Two qubits with XY exchange, and one mode with anisotropic coupling

With Pauli matrices X, Y, Z and an untruncated oscillator a, in units of a's quantum,
H = Z₁ + Z₂ − 0.25(X₁X₂ + Y₁Y₂) + a†a + [(X₂ − 0.5iY₂)a† + h.c.].
Bound the ground energy E from below, by sums of squares and by constraints on the ground state's moments.

Bounds are rounded outwards (lower ones down, upper ones up). Gaps and percentages come from the printed numbers, unless stated otherwise.

H is real and commutes with Z₁Z₂(−1)^(a†a). A Ritz state with up to 10 quanta gives E ≤ −2.2885860, which is S ≈ 0.289 below the uncoupled level at −2.000. Dropping the square A†A with A = X₂ − 0.5iY₂ + a leaves −1.25 + Z₁ − 0.25(X₁X₂ + Y₁Y₂), so E ≥ −2.3681, a gap of 0.28 S.

Any other squares A†A may be dropped too, if what remains acts on the qubits alone. Letting A combine a, a† and qubit operators of the same symmetry gives −2.3222, closing 58% of that gap. Further terms in A, the best pair first, with the runners-up in brackets:
Z₁Z₂a and Z₁Z₂a†: −2.2933, 94% closed (in their place, the pair with Z₂a would reach about −2.2935 and that with Z₁a −2.2963).
Z₁a and Z₁a†: −2.2930, 94% closed (in their place, the pair with Z₂a would reach about −2.2930 and that with X₁X₂a −2.2933).

Pruned and rounded, such a certificate is H = R + Σ Qᵢⱼvᵢ†vⱼ, with Q positive semidefinite and given by its lower triangle:
v = (X₂, iY₂, X₁Z₂, iY₁Z₂, a, a†),
Q = [1.01; −0.484, 0.264; 0.035, −0.032, 0.175; −0.071, 0.04, −0.176, 0.182; 0.983, −0.492, −0.011, −0.017, 0.989; 0.017, 0.008, 0.011, −0.017, 0, 0.011].
Expanding reproduces H's terms with oscillators, here up to adjoints:
X₂a: 0.983 + 0.017 = 1
iY₂a: 0.492 + 0.008 = 0.5
a†a: 0.989 + 0.011 = 1
X₁Z₂a: −0.011 + 0.011 = 0
iY₁Z₂a: 0.017 − 0.017 = 0
What remains is R = −1.642 + 0.648Z₁ + 0.032Z₂ − 0.186X₁X₂ − 0.108Y₁Y₂, whose lowest eigenvalue gives E ≥ −2.327. This short version closes 52% of the first gap.

Allowing every A that is linear in the oscillator is the same as minimizing ⟨H⟩ over moments of degree 2 with all ⟨A†A⟩ ≥ 0, and gives −2.2929. An eigenstate also has ⟨[H, O]⟩ = 0, which that optimum violates. Of the most violated cases, these four gain most, with shares from unrounded bounds:
[H, X₁a] = −X₁X₂ + 0.5iX₁Y₂ − X₁a + 2iY₁a + 0.5iZ₁Y₂a has the mean 0.049. Imposed alone, it closes 38% of what is left.
[H, X₁Z₂a] = 0.5X₁X₂ − iX₁Y₂ + 0.5iY₂a − X₁Z₂a + 2iY₁Z₂a − X₁X₂a² + X₁X₂a†a − 2i(X₁Y₂a² + X₁Y₂a†a) has the mean −0.047. Imposed alone, it closes 14% of what is left.
[H, iY₁a] = −iY₁X₂ − 0.5Y₁Y₂ + 2X₁a − iY₁a + 0.5Z₁X₂a has the mean −0.047. Imposed alone, it closes 8.4% of what is left.
[H, iY₁Z₂a] = 0.5iY₁X₂ + Y₁Y₂ + 0.5X₂a + 2X₁Z₂a − iY₁Z₂a − i(Y₁X₂a² − Y₁X₂a†a) + 2(Y₁Y₂a² + Y₁Y₂a†a) has the mean 0.049. Imposed alone, it closes 2.0% of what is left.
A ground state has ⟨O†[H, O]⟩ ≥ 0 as well, since O cannot lower its energy. One case limits the fourth moment:
O = a²: ⟨2X₂a†²a − iY₂a†²a + 2a†²a²⟩ ≤ 0.

In the table O runs over the products whose commutator fits the degree, and ⟨Oᵢ†[H, Oⱼ]⟩ is a positive matrix.
constraints | moments | lower bound | gap/S | time
degree 2: squares | 27 | −2.2929 | 0.015 | 10 ms
and [H, O] | 27 | −2.2905 | 0.0066 | 20 ms
and O†[H, O] | 27 | −2.28872 | 4.6e-4 | 50 ms
degree 4: squares alone | 65 | −2.2929 | 0.015 | 50 ms
and O†[H, O] for O = a² | 65 | −2.28886 | 9.5e-4 | 30 ms
and [H, O] | 65 | −2.28871 | 4.3e-4 | 40 ms
and O†[H, O] | 65 | −2.2885872* | 4.2e-6 | 0.1 s
*Proved, but the solver was too inaccurate to tell whether these constraints give more.
Squares of degree 4 alone gain nothing, as their quartic terms cannot cancel. The solver's residuals are bounded with the ground state's ‖aᵏψ‖ ≤ 1.5ᵏ, which follows from taking those powers for O. Maximizing ⟨H⟩ under the last row's constraints gives E ≤ −2.2829 with no trial state.

With ⟨H⟩ held below the Ritz bound, the sixth row encloses these moments of the equal mixture of ground states:
moment | first row's optimum (uncertified) | proved
⟨Z₁⟩ | −0.960 | [−0.9636, −0.9630]
⟨Z₂⟩ | −0.221 | [−0.296, −0.291]
⟨X₁X₂⟩ | 0.227 | [0.2064, 0.2074]
⟨Y₁Y₂⟩ | 0.113 | [0.102, 0.104]
⟨X₂a⟩ | −0.880 | [−0.839, −0.837]
⟨iY₂a⟩ | −0.261 | [−0.194, −0.190]
⟨a²⟩ | 0.749 | [0.7417, 0.7425]
⟨a†a⟩ | 0.994 | [0.912, 0.916]